Casimir inequalities for a spin-(1, ½, ½, 1) Heisenberg strip with four sites, two squares and four pentagons per cell

Each cell n ∈ ℤ has spins aₙ, bₙ, cₙ and dₙ of lengths 1, ½, ½ and 1 (ħ = 1), and

H = Σₙ [aₙ·cₙ + bₙ·dₙ + 2 (aₙ·dₙ + bₙ·cₙ + cₙ·bₙ₊₁) + bₙ·aₙ₊₁ + dₙ·cₙ₊₁].

Bound the ground-state energy per cell, e, in exact rationals by adding angular momenta.

Bounds and percentage ranges are rounded outwards (lower ends down, upper ends up), but a fraction's decimal after ≈ is rounded to the nearest. The gap and percentages come from the printed bounds.

Averaged over n, let x = ⟨aₙ·cₙ + bₙ·dₙ⟩/2, y = ⟨aₙ·dₙ⟩, z = ⟨bₙ·cₙ⟩, u = ⟨bₙ·aₙ₊₁ + dₙ·cₙ₊₁⟩/2 and v = ⟨cₙ·bₙ₊₁⟩, so that e = 2x + 2y + 2z + 2u + 2v. A block here is two groups of spins, with one coupling inside each and one between them. The pairs in a group of total length A add up to [A(A + 1) − Σs(s + 1)]/2, and groups of lengths A ≥ B have a scalar product in [−B(A + 1), AB]. A block's lowest level, averaged over its images under the lattice's symmetries, is a linear inequality on the means, and a linear program combines these.

Single bonds give x ≥ −1, y ≥ −2, z ≥ −3/4, u ≥ −1 and v ≥ −3/4, so e ≥ −2 − 4 − 3/2 − 2 − 3/2 = −11.

Blocks of three spins:
- c₁·(a₁ + b₁) ≥ −½×(3/2 + 1), so x + z ≥ −5/4 (the last optimum had −7/4).
- c₁·(a₁ + b₂) ≥ −½×(3/2 + 1), so x + v ≥ −5/4 (was −7/4).
- d₁·(a₁ + c₂) ≥ −1×(3/2 + 1), so y + u ≥ −5/2 (was −3).
- c₁·(b₁ + b₂) ≥ −½×(1 + 1), so z + v ≥ −1 (was −3/2).
Then e = (x + z) + (x + v) + 2(y + u) + (z + v) ≥ −5/4 − 5/4 − 5 − 1 = −17/2 = −8.5. An optimal point is x = −3/4, y = −7/4, z = −1/2, u = −3/4, v = −1/2.

Blocks of four spins:
- c₁·(a₁ + b₁ + b₂) ≥ −½×(2 + 1), so x + z + v ≥ −3/2 (was −7/4).
Then e = 2(x + z + v) + 2(y + u) ≥ −3 − 5 = −8. An optimal point is x = −1/2, y = −2, z = −3/4, u = −1/2, v = −1/4. Such blocks of five or six gain nothing in x, y, z, u and v alone.

Bring in the uncoupled p = ⟨aₙ·bₙ + cₙ·dₙ⟩/2 and q = ⟨bₙ·bₙ₊₁ + cₙ·cₙ₊₁⟩/2, which must cancel in the end:
- d₁·(a₁ + b₁ + c₂) ≥ −1×(2 + 1), so x + y + u ≥ −3.
- (a₁ + b₁ + d₁)² ≥ 3/4 (spin ½ or more) puts its three pairs' sum at or above (3/4 − 2×2 − 3/4)/2, so x + y + p ≥ −2.
- b₂·(c₁ + c₂ + a₃) ≥ −½×(2 + 1), so z + u + v ≥ −3/2.
- (b₁ + c₁ + b₂)² ≥ 3/4 (spin ½ or more) puts its three pairs' sum at or above (3/4 − 3×3/4)/2, so z + v + q ≥ −3/4.
- With b₁ + a₂ of length ½ or 3/2, −3 b₂·(b₁ + a₂) + b₁·a₂ is at least −3/4 − 1 = −7/4 or −9/4 + 1/2 = −7/4, so u − 3p − 3q ≥ −7/4.
Then e = (4/5)(x + y + u) + (6/5)(x + y + p) + (4/5)(z + u + v) + (6/5)(z + v + q) + (2/5)(u − 3p − 3q) ≥ −12/5 − 12/5 − 6/5 − 9/10 − 7/10 = −38/5 = −7.6. An optimal point is x = −1/2, y = −9/5, z = −1/4, u = −7/10, v = −11/20, p = 3/10, q = 1/20.

Bring in the uncoupled r = ⟨aₙ·bₙ₊₁ + cₙ·dₙ₊₁⟩/2 and t = ⟨aₙ·cₙ₊₁ + bₙ·dₙ₊₁⟩/2, which must cancel in the end:
- With a₁ + d₁ of length 0, 1 or 2, 2 (a₁ + d₁)·(b₁ + c₁ + c₂) + 5 a₁·d₁ is at least 0 − 10 = −10, −5 − 5 = −10 or −9 + 5 = −4, so 4x + 5y + 2u + 4p + 2t ≥ −10.
- b₂·(c₁ + c₂ + d₂ + a₃) ≥ −½×(3 + 1), so x + z + u + v ≥ −2.
- With c₁ + b₂ of length 0 or 1, (c₁ + b₂)·(a₁ + b₁ + c₂) + 3 c₁·b₂ is at least 0 − 9/4 = −9/4 or −3 + 3/4 = −9/4, so x + 2z + 3v + 2q + r ≥ −9/4.
- With a₁ + c₁ of length ½ or 3/2, −3 c₂·(a₁ + c₁) + a₁·c₁ is at least −3/4 − 1 = −7/4 or −9/4 + 1/2 = −7/4, so x − 3q − 3t ≥ −7/4.
- (a₁ + d₁ + c₂)² ≥ 3/4 (spin ½ or more) puts its three pairs' sum at or above (3/4 − 2×2 − 3/4)/2, so y + u + t ≥ −2.
- With b₂ + c₂ of length 0 or 1, −a₁·(b₂ + c₂) + b₂·c₂ is at least 0 − 3/4 = −3/4 or −1 + 1/4 = −3/4, so z − r − t ≥ −3/4.
Then e = (16/41)(x + y + u) + (6/41)(4x + 5y + 2u + 4p + 2t) + (10/41)(x + z + u + v) + (24/41)(x + 2z + 3v + 2q + r) + (8/41)(x − 3q − 3t) + (36/41)(y + u + t) + (24/41)(z − r − t) + (8/41)(u − 3p − 3q) ≥ −48/41 − 60/41 − 20/41 − 54/41 − 14/41 − 72/41 − 18/41 − 14/41 = −300/41 ≈ −7.3171. An optimal point is x = −199/328, y = −68/41, z = −1/4, u = −241/328, v = −67/164, p = 115/328, q = −1/82, r = 35/328, t = 129/328.

All two-group blocks of up to six among seven consecutive spins (ordered a₁, b₁, c₁, d₁, a₂, …), with 15 unknowns, give e ≥ −7.1361 from 15 inequalities, a separate certificate that is not printed. The uncoupled p, q, r and t were picked with hindsight, by trying subsets of the means in this program's certificate.

From above, take products of blocks in which two groups at full length are coupled to their least total spin. The projection theorem gives the moments, and a bond between blocks has their product. Periods of 1 and 2 cells were searched.
- Single spins, repeated every two cells: point a₁, b₁, c₂, d₂ up and c₁, d₁, a₂, b₂ down. Then x = −1/2, y = −1, z = −1/4, u = −1/2 and v = 1/4, so e ≤ −4.
- Pairs, repeated every cell: couple a₁ with d₁ to a singlet, so that ⟨a₁·d₁⟩ = −2; couple b₁ with c₁ to a singlet, so that ⟨b₁·c₁⟩ = −3/4. Then x = 0, y = −2, z = −3/4, u = 0 and v = 0, so e ≤ −11/2 = −5.5.
- Up to four spins, repeated every cell: couple a₁ + b₁ (spin 3/2) with c₁ + d₁ (spin 3/2) to a singlet, so that, for example, ⟨a₁·d₁⟩ = −5/3, ⟨b₁·c₁⟩ = −5/12 and ⟨a₁·c₁⟩ = −5/6. Then x = −5/6, y = −5/3, z = −5/12, u = 0 and v = 0, so e ≤ −35/6 ≈ −5.8333.

Numerically, locally translation-invariant density matrices on 9 spins certify e ≥ −6.474 (2 s for the best cluster tried), and a matrix-product state of bond dimension 32 certifies e ≤ −6.318 (1 s). The gap between the rational bounds −7.1361 (from all two-group blocks) and −35/6 is 1.30, about 21% of |e| ≈ 6.318. By the numerical bounds, the rational lower bound's own error is 50 to 63% of that gap.

The matrix-product state has x = −0.582, y = −1.760, z = −0.530, u = −0.260, v = −0.027, p = 0.416, q = −0.025, r = −0.089 and t = 0.165 (uncertified). Its excess over −300/41 is the sum of each inequality's slack times its multiplier:

inequality | slack | multiplier | product
x + y + u ≥ −3 | 0.398 | 16/41 | 0.155
4x + 5y + 2u + 4p + 2t ≥ −10 | 0.346 | 6/41 | 0.051
x + z + u + v ≥ −2 | 0.601 | 10/41 | 0.147
x + 2z + 3v + 2q + r ≥ −9/4 | 0.388 | 24/41 | 0.227
x − 3q − 3t ≥ −7/4 | 0.748 | 8/41 | 0.146
y + u + t ≥ −2 | 0.145 | 36/41 | 0.127
z − r − t ≥ −3/4 | 0.144 | 24/41 | 0.084
u − 3p − 3q ≥ −7/4 | 0.317 | 8/41 | 0.062

These products, from the rounded means, add up to 0.999.

With coupling J on the y, z and v bonds, e = 2x + Jy + Jz + 2u + Jv. Keep to coupled pairs. Other blocks then matter too:
- b₁·(d₁ + a₂) ≥ −½×(2 + 1), so x + u ≥ −3/2.

J | optimal x, y, z, u, v | e ≥
0 to 1 | −1/2, −3/2, −1/4, −1, −1/4 | −3 − 2J
1 to 4 | −1/2, −2, −1/4, −1/2, −3/4 | −2 − 3J